Orientation of PNO in 100 kV/cm and 150 GW/cm²

Treat PNO as a rigid linear rotor with B = 6.257 GHz. A static field of 100 kV/cm acts on its dipole of 1.98 D, and a nonresonant laser of 150 GW/cm², polarized along that field, acts on its polarizability anisotropy of 5.1 Å³ (B3LYP/def2-TZVPPD). The coupling is 0.5034 GHz per D·kV/cm and 0.3163 GHz per Å³·GW/cm². In units of B, rounded, with constants dropped and nuclear spin ignored,

H = J² − 15.9 cos θ − 38.7 cos²θ,

where θ is the angle between axis and field. The angular momentum J has projection M = 0 on the field. Bound the lowest energy E in this sector, and its ⟨cos θ⟩. All claims are about this model, not about experiment.

Bounds, including derived ones and the tabulated min U and max U, are rounded outwards (lower ones down, upper ones up). Slacks come from the printed numbers.

Put c = cos θ and write the state's θ dependence as f(c). Then H takes f to −(1 − c²)f″ + 2cf′ + (−15.9c − 38.7c²)f. Dropping the derivatives gives E ≥ −54.60, from c = 1. The field-free state f = 1 has ⟨c⟩ = 0 and ⟨c²⟩ = 1/3, so E ≤ −12.90.

For f = exp(∫W dc) the local energy is

U = −15.9c − 38.7c² + 2cW − (1 − c²)(W′ + W²),

and Barta's inequalities put E between its least and greatest values on [−1, 1]. The least is concave in W, so finding a good polynomial W is a convex problem.

W = 6.358 gives U ≈ −40.42416 − 3.184c + 1.72416c², with minimum −41.8941 at c = 0.92.

W = 6.4276 − 0.06977c gives U ≈ −41.2442718 − 2.1478927c + 2.3998639c² − 0.8969073c³ + 0.0048679c⁴, with minima −41.884351 at c = 0.85 and −41.884340 at c = 1.

W = 6.46357 − 0.143671c + 0.038346c² gives U ≈ −41.63406614 − 1.19229687c + 2.13037868c² − 1.69285271c³ + 0.51487505c⁴ − 0.01101842c⁵ + 0.00147042c⁶, with minima −41.8835665 at c = 0.75 and −41.8835679 at c = 0.96.

In the table, Ritz's upper bound uses a polynomial f of one degree more than W. Degree 25 gives E ≤ −41.88349398, which is 29.0 below the field-free state's energy. Slack is the distance from min U up to that bound, relative to 29.0. The moments are those of the dual optimum, an uncertified distribution on the lowest points of U.

degree of W | min U | slack | max U | Ritz | ⟨c⟩ | ⟨c²⟩ | time
0 | −41.895 | 0.040% | −35.5 | −27 | 0.924 | 0.855 | 40 ms
1 | −41.88436 | 0.0030% | −35.7 | −35.6 | 0.922 | 0.855 | 60 ms
2 | −41.883568 | 0.00026% | −36.0 | −39.5 | 0.922 | 0.855 | 80 ms
3 | −41.8835037 | 3.4×10⁻⁵% | −36.3 | −41.15 | 0.922 | 0.855 | 100 ms

The state of degree 25 has ⟨c⟩ = 0.922 and ⟨c²⟩ = 0.855. Altogether −41.8835037 ≤ E ≤ −41.88349398, or about −262.1 GHz for PNO. Barta's lower bound is closer than Ritz's upper one in every row. The constant W = 15.9/2 would make U flat, and the bound exact, if the cos²θ coupling were W² ≈ 63.2 in place of 38.7.

E is concave in the coupling x = 15.9 of cos θ, with slope −⟨cos θ⟩. Lower bounds on either side (each from its own W), with the Ritz bound at x (rounded up), therefore enclose the slope. W of degree 0 gives E ≥ −39.123 at x = 12.9 and E ≥ −44.67 at 18.9, so (−39.123 + 41.883)/3 ≤ ⟨cos θ⟩ ≤ (−41.883 + 44.67)/3, or 0.9200 ≤ ⟨cos θ⟩ ≤ 0.9290. W of degree 1 gives E ≥ −40.9629 at x = 14.9 and E ≥ −42.8064 at 16.9, so (−40.9629 + 41.8834)/1 ≤ ⟨cos θ⟩ ≤ (−41.8834 + 42.8064)/1, or 0.9205 ≤ ⟨cos θ⟩ ≤ 0.9230. W of degree 3 gives E ≥ −41.791355 at x = 15.8 and E ≥ −41.975658 at 16, so (−41.791355 + 41.883493)/0.1 ≤ ⟨cos θ⟩ ≤ (−41.883493 + 41.975658)/0.1, or 0.92138 ≤ ⟨cos θ⟩ ≤ 0.92165. The mean dipole of PNO along the field is between 1.82433 and 1.82487 D.

Gaps and ratios use the printed bounds unless stated. Intermediate decimals and uncertified values are each rounded from full precision. The final lower bound is the table's at degree 3.